Kerr modes with hopping on an infinite sawtooth chain

The a are boson annihilation operators, with no limit on the numbers n = a†a. H is the sum of h over all shifts of the site numbers by multiples of 2. Enclose the ground-state energy per cell, e₀, for
  (a) h = 4a₁†a₁ + 2a₂†a₂ + 2a₁†²a₁² + 2a₂†²a₂² − (6a₂†a₁ + 6a₃†a₁ + 3a₁² + 2a₃†a₂ + 2a₂² + h.c.)
  (b) h = 4a₁†a₁ + 4a₂†a₂ + 3a₁†²a₁² + 3a₂†²a₂² − (6a₂†a₁ + 3a₃†a₁ + 8a₁² + 3a₃†a₂ + 8a₂² + h.c.)
  (c) h = −8a₁†a₁ − 2a₂†a₂ + a₁†²a₁² + a₂†²a₂² − (a₂†a₁ + 3a₃†a₁ + 4a₁² + 4a₃†a₂ + 4a₂² + h.c.)
  (d) h = −8a₁†a₁ − 8a₂†a₂ + a₁†²a₁² + 3a₂†²a₂² − (6a₂†a₁ + 4a₃†a₁ + 8a₁² + 6a₃†a₂ + h.c.)

Bounds are rounded outwards (lower ones down, upper ones up). Percentages come from the rounded numbers as printed.

(a) With |A|² = A†A, put each term that changes the n's into a square:
  (3/10)|4a₁ − 5a₂|² = (24/5)a₁†a₁ + (15/2)a₂†a₂ − (6a₂†a₁ + h.c.)
  6|a₁ − a₃|² = 6a₁†a₁ + 6a₃†a₃ − (6a₃†a₁ + h.c.)
  (1/6)|4a₂ − 3a₃|² = (8/3)a₂†a₂ + (3/2)a₃†a₃ − (2a₃†a₂ + h.c.)
  (3/5)|−5 + a₁²|² = 15 + (3/5)a₁†²a₁² − (3a₁² + h.c.)
  (2/3)|−3 + a₂²|² = 6 + (2/3)a₂†²a₂² − (2a₂² + h.c.)
Since a†²a² = n(n − 1), what is left, up to shifts, is −21 and a function of each whole number n:
  (7/5)n₁(n₁ − 1) − (143/10)n₁ ≥ −219/5, at n₁ = 6
  (4/3)n₂(n₂ − 1) − (49/6)n₂ ≥ −50/3, at n₂ = 4
The squares are nonnegative, so adding all this gives e₀ ≥ −1222/15 ≥ −81.4667.

For an upper bound, take coherent states with α = (2.2, 1.8) in every cell, which replace each a and a† by its α. Then ⟨h⟩ = 4·4.84 + 2·3.24 + 2·23.4256 + 2·10.4976 − 12·3.96 − 12·4.84 − 6·4.84 − 4·3.96 − 4·3.24 = −69.7536.

Hence −81.4667 ≤ e₀ ≤ −69.7536, a gap of 17% of the trial energy's depth below the vacuum (at 0).

(b) Take
  6|a₁ − a₂|² = 6a₁†a₁ + 6a₂†a₂ − (6a₂†a₁ + h.c.)
  3|a₁ − a₃|² = 3a₁†a₁ + 3a₃†a₃ − (3a₃†a₁ + h.c.)
  3|a₂ − a₃|² = 3a₂†a₂ + 3a₃†a₃ − (3a₃†a₂ + h.c.)
  (4/9)|−9 + 2a₁²|² = 36 + (16/9)a₁†²a₁² − (8a₁² + h.c.)
  (4/7)|−7 + 2a₂²|² = 28 + (16/7)a₂†²a₂² − (8a₂² + h.c.)
What is left, up to shifts, is −64 and
  (11/9)n₁(n₁ − 1) − 11n₁ ≥ −275/9, at n₁ = 5
  (5/7)n₂(n₂ − 1) − 5n₂ ≥ −80/7, at n₂ = 4
So e₀ ≥ −6677/63 ≥ −105.9842.

For an upper bound, take coherent states with α = (2, 2) in every cell. Then ⟨h⟩ = 4·4 + 4·4 + 3·16 + 3·16 − 12·4 − 6·4 − 16·4 − 6·4 − 16·4 = −96.

Hence −105.9842 ≤ e₀ ≤ −96, a gap of 10% of the trial energy's depth below the vacuum (at 0).

(c) Take
  |a₁ − a₂|² = a₁†a₁ + a₂†a₂ − (a₂†a₁ + h.c.)
  3|a₁ − a₃|² = 3a₁†a₁ + 3a₃†a₃ − (3a₃†a₁ + h.c.)
  (1/3)|4a₂ − 3a₃|² = (16/3)a₂†a₂ + 3a₃†a₃ − (4a₃†a₂ + h.c.)
  (1/3)|−12 + a₁²|² = 48 + (1/3)a₁†²a₁² − (4a₁² + h.c.)
  (1/2)|−8 + a₂²|² = 32 + (1/2)a₂†²a₂² − (4a₂² + h.c.)
What is left, up to shifts, is −80 and
  (2/3)n₁(n₁ − 1) − 18n₁ ≥ −392/3, at n₁ = 14
  (1/2)n₂(n₂ − 1) − (25/3)n₂ ≥ −39, at n₂ = 9
So e₀ ≥ −749/3 ≥ −249.6667.

For an upper bound, take coherent states with α = (3.5, 3) in every cell. Then ⟨h⟩ = −8·12.25 − 2·9 + 150.0625 + 81 − 2·10.5 − 6·12.25 − 8·12.25 − 8·10.5 − 8·9 = −233.4375.

Hence −249.6667 ≤ e₀ ≤ −233.4375, a gap of 7.0% of the trial energy's depth below the vacuum (at 0).

(d) Take
  (3/5)|2a₁ − 5a₂|² = (12/5)a₁†a₁ + 15a₂†a₂ − (6a₂†a₁ + h.c.)
  4|a₁ − a₃|² = 4a₁†a₁ + 4a₃†a₃ − (4a₃†a₁ + h.c.)
  3|2a₂ − a₃|² = 12a₂†a₂ + 3a₃†a₃ − (6a₃†a₂ + h.c.)
  (2/3)|−12 + a₁²|² = 96 + (2/3)a₁†²a₁² − (8a₁² + h.c.)
What is left, up to shifts, is −96 and
  (1/3)n₁(n₁ − 1) − (107/5)n₁ ≥ −1771/5, at n₁ = 33
  3n₂(n₂ − 1) − 35n₂ ≥ −120, at n₂ = 6
So e₀ ≥ −2851/5 = −570.2.

For an upper bound, take coherent states with α = (4.5, 2.5) in every cell. Then ⟨h⟩ = −8·20.25 − 8·6.25 + 410.0625 + 3·39.0625 − 12·11.25 − 8·20.25 − 16·20.25 − 12·11.25 = −440.75.

Hence −570.2 ≤ e₀ ≤ −440.75, a gap of 29% of the trial energy's depth below the vacuum (at 0).